Temple's bound for an excited level of LiH₇⁹⁺ as a hexagonal bipyramid

Nuclei 1–6 (charge 1) are at height z = 0, 1.2 from the z axis, at azimuths 0°, 60°, …, 300°; nucleus 7 (charge 1) is at (0,0,1.44); nucleus 8 (charge 3) is at (0,0,−1.44). They are held fixed. An electron in ℝ³, at distances r₁, …, r₈ from them, has H = −½Δ − 1/r₁ − … − 1/r₇ − 3/r₈ in atomic units. We enclose the lowest level E that transforms like cos 3φ (φ is the azimuth) under C₆v, about the centroid, from a trial function's mean ⟨H⟩ and variance σ².

Bounds are rounded outwards (lower ones down, upper ones up), and gaps come from the printed numbers. Each basis's ⟨H⟩ and Eckart's numerator are rounded up, and ρ and Eckart's denominator down.

The point group C₆v makes the sites within {1–6} equivalent. The distances, which the sums use unrounded, are
site | to 1 | to 2 | to 3 | to 4 | to 5 | to 6 | to 7 | to 8 | others' charge/distance, summed
1 | 0 | 1.2 | 2.08 | 2.4 | 2.08 | 1.2 | 1.87 | 1.87 | 5.18
7 | 1.87 | 1.87 | 1.87 | 1.87 | 1.87 | 1.87 | 0 | 2.88 | 4.24
8 | 1.87 | 1.87 | 1.87 | 1.87 | 1.87 | 1.87 | 2.88 | 0 | 3.55

All trial functions below have E's symmetry. If ρ is at most the next level of that symmetry, then ⟨(H−E)(H−ρ)⟩ ≥ 0, so E ≥ ⟨H⟩ − σ²/(ρ − ⟨H⟩) once ⟨H⟩ < ρ. Birman–Schwinger with N Sturmian shells on each of the 8 sites and a bounded tail certifies these floors under the first three such levels:
N | lowest | second | third | time
2 | −7.81 | −6.02 | −5.95 | 20 ms
4 | −3.84 | −2.75 | −2.57 | 10 ms
6 | −3.11 | −2.10 | −1.95 | 20 ms
8 | −3.04 | −1.99 | −1.90 | 40 ms
12 | −3.03 | −1.97 | −1.89 | 0.2 s
18 | −3.017 | −1.965 | −1.879 | 3.5 s
So take ρ = −1.97.

As a first trial function u, add up
10e^(−0.5rᵢ²) + 4e^(−2.5rᵢ²) + e^(−15rᵢ²) for i = 1,3,5, and its negative for i = 2,4,6.
With T = −½Δ and V = T − H, normalized u has ⟨T⟩ = 2.75, ⟨V⟩ = 5.73, ‖Tu‖² = 12.124, 2⟨Tu,Vu⟩ = 40.221 and ⟨V²⟩ = 37.585. So ⟨H⟩ is in [−2.98, −2.97] and σ² = ‖Hu‖² − ⟨H⟩² ≈ 12.124 − 40.221 + 37.585 − 8.831, from unrounded integrals, is at most 0.657, which gives E ≥ −2.98 − 0.657/1 ≥ −3.64.

Now give each site Gaussians with exponents 0.05×2.5ʲ, j = 0–32 for s, 0–16 for p, 0–7 for d and 2–5 for f, and keep their combinations of that symmetry; the interval integrals take 16 s. Temple uses the Ritz vector, and Lehmann's bound is Temple's maximized over the basis, which grows in j or in angular momentum, whichever gives the smaller σ². The split is the percentage of σ² within 0.05 of a site, from 0.05 to 0.5, and beyond 0.5 (uncertified).
basis | size | ⟨H⟩ | σ² ≤ | split | Temple | Lehmann | its gap/(−E)
s, j≤4 | 5 | −2.972 | 0.909 | 38/51/11 | −3.88 | −3.18 | 6.9%
s, j≤7 | 8 | −2.993 | 0.377 | 76/13/11 | −3.37 | −3.15 | 5.2%
s, j≤11 | 12 | −2.9939 | 0.104 | 56/6/38 | −3.096 | −3.070 | 2.5%
s, j≤16 | 17 | −2.9939 | 0.0516 | 12/11/77 | −3.045 | −3.040 | 1.5%
sp, j≤16 | 51 | −3.0128 | 0.0176 | 36/10/54 | −3.030 | −3.027 | 0.47%
spd, j≤16 | 75 | −3.01433 | 0.00994 | 61/8/31 | −3.0239 | −3.0220 | 0.25%
spd, j≤21 | 80 | −3.01433 | 0.00466 | 16/18/66 | −3.0188 | −3.0172 | 0.095%
spdf, j≤21 | 104 | −3.014628 | 0.000945 | 63/7/30 | −3.01554 | −3.01542 | 0.026%
spdf, j≤26 | 109 | −3.014628 | 0.000426 | 17/16/67 | −3.01504 | −3.01493 | 0.010%
spdf, j≤32 | 115 | −3.014628 | 0.000369 | 5/18/77 | −3.01499 | −3.01488 | 0.0084%
In the last row Temple's bound is 0.000369/1.04 ≈ 0.00035 under ⟨H⟩, and beats the Sturmian floor −3.017.

Raising the top exponent from 31 to 1192 divides σ² by 3.6 and lifts Temple's bound by 0.27, while the unrounded ⟨H⟩ moves by 0.0004. In the row s, j≤4, Lehmann's vector cuts Temple's error, measured from −3.014628, 5.2-fold although only 46% of it is the wanted state; 16% is the last row's second Ritz state, at −1.96.

Leaving out some of the 115 functions moves the two unrounded bounds as follows:
left out | ⟨H⟩ rises by | Lehmann falls by
j>11 | 1.7×10⁻⁶ | 0.016
exponents up to 0.125 | 2.9×10⁻⁶ | 7.4×10⁻⁶
p | 0.00030 | 0.0045
d | 8.6×10⁻⁵ | 0.0012
f | 0.00029 | 0.0017
those on {1–6} | 0.63 | 0.51
those on {7} | 1.8×10⁻⁷ | 2.6×10⁻⁵
those on {8} | 7.8×10⁻⁵ | 0.00062

The second level's floor from N = 2, −6.02, is under E itself and can't serve as ρ. With ρ = −2.75 from N = 4, Temple's last gap would be 0.0014 in place of 0.00035. Lehmann's method with two levels under ρ = −1.88 gives E ≥ −3.01593, no gain. Its floor for the second level of this symmetry is no better than the Sturmian one, which, with the second Ritz value, puts that level in [−1.9650, −1.9638], which is [1.0496, 1.0511] above E. By Eckart's inequality, at most (⟨H⟩ − E)/(ρ − E) ≤ 0.00026/1.04 ≤ 0.00025 of the last Ritz vector's squared norm lies outside the true state. Altogether −3.01488 ≤ E ≤ −3.014628.